Magnetization steps of spins 1/2 on a ring of 5 diamonds

All 15 sites have spin s = 1/2. H = Σ J Sᵢ·Sⱼ over 25 bonds:
J = 2 on 1–2, 1–3, 1–14, 1–15, 2–4, 3–4, 4–5, 4–6, 5–7, 6–7, 7–8, 7–9, 8–10, 9–10, 10–11, 10–12, 11–13, 12–13, 13–14, 13–15
J = 1 on 2–3, 5–6, 8–9, 11–12, 14–15
Bound the lowest energy E(S) of each total spin. With M the total Sᶻ, which M are provably the ground state's in H − hM?

Bounds on E(S) are rounded outwards (lower ones down, upper ones up). Gaps, steps and percentages come from the printed numbers.

The polarized state has E(15/2) = 20×0.5 + 5×0.25 = 11.25. A magnon Σ uᵢS⁻ᵢ lowers this by ε if εuᵢ = Σⱼ J sⱼ(uᵢ − uⱼ). Here Σⱼ J sⱼ is 4 on {1,4,7,10,13} and 2.5 on {2,3,5,6,8,9,11,12,14,15}, which leads to ε(ε − 3)⁵(ε − 6)(ε⁴ − 12ε³ + 46ε² − 60ε + 20)² = 0. The largest ε is 6. Magnons are bosons whose hard cores and SᶻSᶻ repulsion (J > 0) only raise the energy, so E(15/2 − k) ≥ 11.25 − 6k, and ε is the saturation field. A mode with this ε has u = 2 on {1,4,7,10,13} and −1 on {2,3,5,6,8,9,11,12,14,15}.

For S = 7/2, split H − 6M into solvable pieces and their symmetry images, whose minima add up to a lower bound. S(A) sums the spins on the sites A, and a ⊗ b → c gives the sizes of two spins and of their sum. M′ is a piece's own M:
  −3 S₂·S₃ is least at 1/2 ⊗ 1/2 → 1: 3×(−0.25) = −0.75; likewise S₅·S₆, S₈·S₉, S₁₁·S₁₂ and S₁₄·S₁₅
  S(1,2,3)² − 3M′ is least at spin 1/2: 0.75 − 3×(1/2) = −0.75 [10 images]
Bonds in several pieces get their full J: 2×2 − 3 = 1 on 2–3 (and bonds equivalent by symmetry). The pieces' fields total 2×3 = 6 on every site. Subtract the squares' s(s+1) terms, 22.5. The sum is −5×0.75 − 10×0.75 − 22.5 = −33.75, so at M = S, E(S) ≥ −33.75 + 6S.

A moment bound minimizes ⟨H⟩ requiring only ⟨O†O⟩ ≥ 0 for spin polynomials O of a given degree (at degree 3, scalars and vectors on connected sites), and that S² acts as S(S+1) in the moments used. From degree 2 it also uses two facts about a sector's lowest state: ⟨[H, Sᵢ·Sⱼ×Sₖ]⟩ = 0, and ⟨[O, [H, O]]⟩ ≥ 0 for O = Σ c Sᵢ·Sⱼ. At S = 7/2 the sizes are 8 (<0.1 s), 126 (0.1 s) and 232 (0.2 s) moments. Certified bounds on E(S), with the pieces retuned for each S:
S | multiplets | magnons ≥ | pieces ≥ | degree 1 ≥ | degree 2 ≥ | degree 3 ≥ | trial ≤
13/2 | 14 | 5.250 | 5.250 | −14.251 | 5.249 | 5.249 | 5.250
11/2 | 90 | −0.750 | −0.750 | −19.451 | −0.598 | −0.515 | −0.452
9/2 | 350 | −6.750 | −6.750 | −23.851 | −5.803 | −5.623 | −5.532
7/2 | 910 | −12.750 | −12.750 | −25.666 | −10.102 | −9.869 | −9.764
5/2 | 1638 | −18.750 | −15.000 | −24.088 | −13.358 | −13.312 | −13.296
3/2 | 2002 | −24.750 | −15.000 | −22.603 | −12.810 | −12.683 | −12.370
1/2 | 1430 | −30.750 | −15.000 | −21.246 | −12.300 | −12.137 | −11.773

Relative to the spectrum's width, about 11.25 + 13.296 = 24.546, the worst gaps to the trial energies are 77% for magnons (at S = 1/2), 13% for pieces (at S = 1/2), 79% for degree 1 (at S = 13/2), 2.1% for degree 2 (at S = 1/2) and 1.5% for degree 3 (at S = 1/2).

M = S is lowest wherever its trial energy − hS is below the lower bound − hS′ of every other spin S′. That proves these steps below saturation:
  M = 5/2 between h = 0 and −9.869 + 13.296 = 3.427
  M = 7/2 between h = −9.764 + 13.312 = 3.548 and −5.623 + 9.764 = 4.141
  M = 9/2 between h = −5.532 + 9.869 = 4.337 and −0.515 + 5.532 = 5.017
  M = 11/2 between h = −0.452 + 5.623 = 5.171 and 5.25 + 0.452 = 5.702
  M = 13/2 between h = 5.25 + 0.515 = 5.765 and 11.25 − 5.25 = 6
The widest of these, at 1/3 of the full M, spans 57% of the saturation field. With the upper and lower bounds swapped, the same test shows that S = 1/2 and 3/2 are never lowest at any h ≥ 0.